Quantum Max Cut on a graph with 8 vertices and 14 edges

On 8 qubits, hᵢⱼ = (1 − SWAPᵢⱼ)/2 projects on a singlet. Bound the top eigenvalue λ of Σ hᵢⱼ over the 14 edges 1–2, 1–3, 1–4, 2–3, 2–4, 3–4, 3–8, 4–5, 5–6, 5–7, 5–8, 6–7, 6–8, 7–8.

Bounds are rounded outwards (lower ones down, upper ones up). Percentages come from the printed bounds, and the share of λ that the matching achieves is rounded down.

Any state's score bounds λ from below. A maximum cut, {1,4,7,8} | {2,3,5,6}, misses 1–4, 2–3, 5–6, 7–8, and scores 10/2 as a product state. Singlets on the matching 1–4, 2–3, 5–7, 6–8 leave 1/4 on the other edges, and score 4 + 10/4 = 6.5.

From above, a star of d edges has Σh ≤ (d+1)/2, so the positive parts of 2⟨h⟩ − 1 form a fractional matching. Its dual, yᵢ + yⱼ ≥ 1 with y = 1/2 on every vertex, gives λ ≤ (14 + 4)/2 = 9.

Squares of Hermitian operators are nonnegative, and expand by h² = h and {hᵢⱼ, hᵢₖ} = (hᵢⱼ + hᵢₖ − hⱼₖ)/2. Images are under the 16 symmetries generated by (6 7), (3 4)(5 8), (1 2) and (1 6)(2 7)(3 5)(4 8).
  (9 − 4(h₁₃ + h₂₃ + h₃₄ + h₃₈))² = 81 − 32(h₁₃ + h₂₃ + h₃₄ + h₃₈) − 8(h₁₂ + h₁₄ + h₁₈ + h₂₄ + h₂₈ + h₄₈), weight 1, 4 images
  (3 − 2(h₁₂ + h₁₃ + h₂₃))² = 9 − 6(h₁₂ + h₁₃ + h₂₃), weight 4, 4 images
The weighted sum is ≥ 0, with constant 4×81 + 4×4×9 = 468. Dropping non-edges, each coefficient of −h should reach 64:
  1–2, 6–7: 2×8 + 2×4×6 = 64
  8 edges like 1–3: 32 + 8 + 4×6 = 64
  3–4, 5–8: 2×32 = 64
  3–8, 4–5: 2×32 = 64
So λ ≤ 468/64 = 7.3125.

Diagonalization certifies 6.99999 ≤ λ ≤ 7.00001. Measured from the lower end, the stars are 29% off and these squares 4.5%. At level k of a hierarchy, a semidefinite program finds the best sum of squares of degree-k polynomials in Paulis or swaps:
  Pauli level 1 (7 moments): λ ≤ 8.0001, 14% off
  swap level 1 (38 moments): λ ≤ 7.00001, <0.001% off
  Pauli level 2 (38 moments): λ ≤ 7.00001, <0.001% off
  swap level 1 plus products of two edges (77 moments, 0.1 s): λ ≤ 7.00001, <0.001% off

Total spin 4 scores 0. For each lower total spin S, the top eigenvalue, and its bound from swap level 1 with ⟨hS²⟩ = S(S+1)⟨h⟩ imposed:
  S = 3, irrep [7,1], dimension 8 − 1 = 7: 3; bound 3.001
  S = 2, irrep [6,2], dimension 28 − 8 = 20: 5.220; bound 5.280
  S = 1, irrep [5,3], dimension 56 − 28 = 28: x/2 ≈ 6.296, where x⁴ − 38x³ + 530x² − 3208x + 7088 = 0; bound 6.486
  S = 0, irrep [4,4], dimension 70 − 56 = 14: 7; bound 7.001
Only S = 0 has a bound reaching λ.

By the printed squares alone, the matching achieves 6.5/7.3125 ≥ 88.8% of λ.